Free energy of a mixed-spin Heisenberg cluster of six sites

Quantum spins a, d, e, f of size 1 and b, c of size 1/2 have H = ΣJ S·S′ = a·b + a·c + b·d + b·f + c·d + c·f − (a·e + b·c). With ħ and Boltzmann's constant 1, bound F = −T ln Z at T = 1.

Bounds are rounded outwards (lower ones down, upper ones up), and the gaps between them come from the printed numbers.

There are 3⁴ × 2² = 324 states. With X = S(S + 1) = 2 and 3/4, the means mₙ of Hⁿ over them are m₁ = 0, m₂ = ΣJ²XX′/3 = (6×(3/4)×2 + 2² + (3/4)²)/3 = 217/48 and, with three triangles, abc, bcd and bcf, m₃ = (2/3)ΣΠ(JX) − ΣJ³XX′/6 = (2/3)(−3×9/8) − (71/16)/6 = −287/96. Exact integer traces give the next ones as 42655/768, −24025/256, 4009799/4096, −62889253/24576.

Adding angular momenta, b·(a + d + f) ≥ −2, c·(a + d + f) ≥ −2, −a·e ≥ −1 and −b·c ≥ −1/4, so H ≥ −21/4. Likewise b·(a + d + f) ≤ 3/2, c·(a + d + f) ≤ 3/2, −a·e ≤ 2 and −b·c ≤ 3/4, so H ≤ 23/4.

Z/324 is the mean over the spectrum of φ(x) = exp(−x), whose derivatives alternate in sign. A Gauss, Radau or Lobatto rule replaces the spectrum by a few weighted nodes with the same first K moments. It fixes none, one or both of those two ends as nodes, and the others are the roots of an orthogonal polynomial. By Hermite's remainder it overestimates Z if it has a node at −21/4, and otherwise underestimates it.
K = 2: Radau gives (31/220) φ(−21/4) + (189/220) φ(31/36) ≈ 26.85 + 0.36, so F ≥ −9.085.
   Radau gives 0.87971 φ(−217/276) + (217/1804) φ(23/4) ≈ 1.9311 + 0.0004, so F ≤ −6.439.
K = 3: Lobatto gives (47/495) φ(−21/4) + 0.8485 φ(9/44) + (455/8052) φ(23/4) ≈ 18.09 + 0.69 + 0.0002, so F ≥ −8.714.
   Gauss, from the roots of 1488x² + 984x − 6727, gives 0.42317 φ(−2.4824) + 0.5768 φ(1.821) ≈ 5.065 + 0.093, so F ≤ −7.421.
K = 4: Radau, from the roots of 7280x² − 9496x − 20589, gives 0.05360 φ(−21/4) + 0.5663 φ(−1.152) + 0.3801 φ(2.456) ≈ 10.21 + 1.79 + 0.03, so F ≥ −8.269.
   Radau, from the roots of 10528x² + 20676x − 36813, gives 0.29495 φ(−3.0940) + 0.6800 φ(1.130) + 0.02507 φ(23/4) ≈ 6.508 + 0.220 + 8×10⁻⁵, so F ≤ −7.687.
K = 5: Lobatto, from the roots of 144816x² − 27944x − 442485, gives 0.04377 φ(−21/4) + 0.4523 φ(−1.654) + 0.4919 φ(1.847) + 0.01205 φ(23/4) ≈ 8.34 + 2.36 + 0.08 + 4×10⁻⁵, so F ≥ −8.159.
   Gauss, from the roots of x³ + 1.316328x² − 11.41495x − 2.961315, gives 0.146142 φ(−3.99074) + 0.6025 φ(−0.2534) + 0.2514 φ(2.928) ≈ 7.906 + 0.776 + 0.013, so F ≤ −7.943.
K = 6: Radau, from the roots of x³ − 1.3277x² − 7.9661x + 4.5164, gives 0.03316 φ(−21/4) + 0.25998 φ(−2.5288) + 0.5446 φ(0.5382) + 0.1623 φ(3.318) ≈ 6.319 + 3.260 + 0.318 + 0.006, so F ≥ −8.074.
   Radau, from the roots of x³ + 2.6788x² − 8.7392x − 7.7254, gives 0.109516 φ(−4.29480) + 0.5316 φ(−0.7578) + 0.35254 φ(2.374) + 0.0063225 φ(23/4) ≈ 8.029 + 1.134 + 0.033 + 2×10⁻⁵, so F ≤ −7.999.

Twenty traces took 0.03 s. Gaps are relative to −T ln 324 − F, which is 2.26 at the last row's midpoint, and K = 11 is skipped.
K | F ≥ | F ≤ | gap
6 | −8.074 | −7.999 | 3.3%
7 | −8.057 | −8.035 | 0.97%
8 | −8.0478 | −8.0418 | 0.27%
9 | −8.0462 | −8.0447 | 0.066%
10 | −8.04539 | −8.04509 | 0.013%
12 | −8.045292 | −8.045280 | 0.00053%
13 | −8.0452890 | −8.0452872 | 8.0×10⁻⁵%
For the lower bound at K = 6, the bond-by-bond floor −29/4 gives −8.196, and the floor −5.19 from a certified diagonalization gives −8.071.

The susceptibility has χT = tr M²e^(−H/T)/Z, with M = ΣSᶻ. The same rules bound that trace, on the spectrum weighted by M², and it is divided by the opposite bound on Z. The mean of M² over all states is ΣX/3 = 19/6, that of M²H is (2/9)ΣJXX′ = 71/72, and higher powers of H give 4057/288, −793/1152, 2444779/13824, −32506561/165888. With K = 12:
T | F ≥ | F ≤ | χT ≥ | χT ≤
4 | −23.715 | −23.714 | 2.927 | 2.928
2 | −12.764 | −12.763 | 2.768 | 2.769
1 | −8.046 | −8.045 | 2.838 | 2.839
1/2 | −6.329 | −6.326 | 3.35 | 3.38
1/4 | −5.71 | −5.67 | 3.47 | 4.25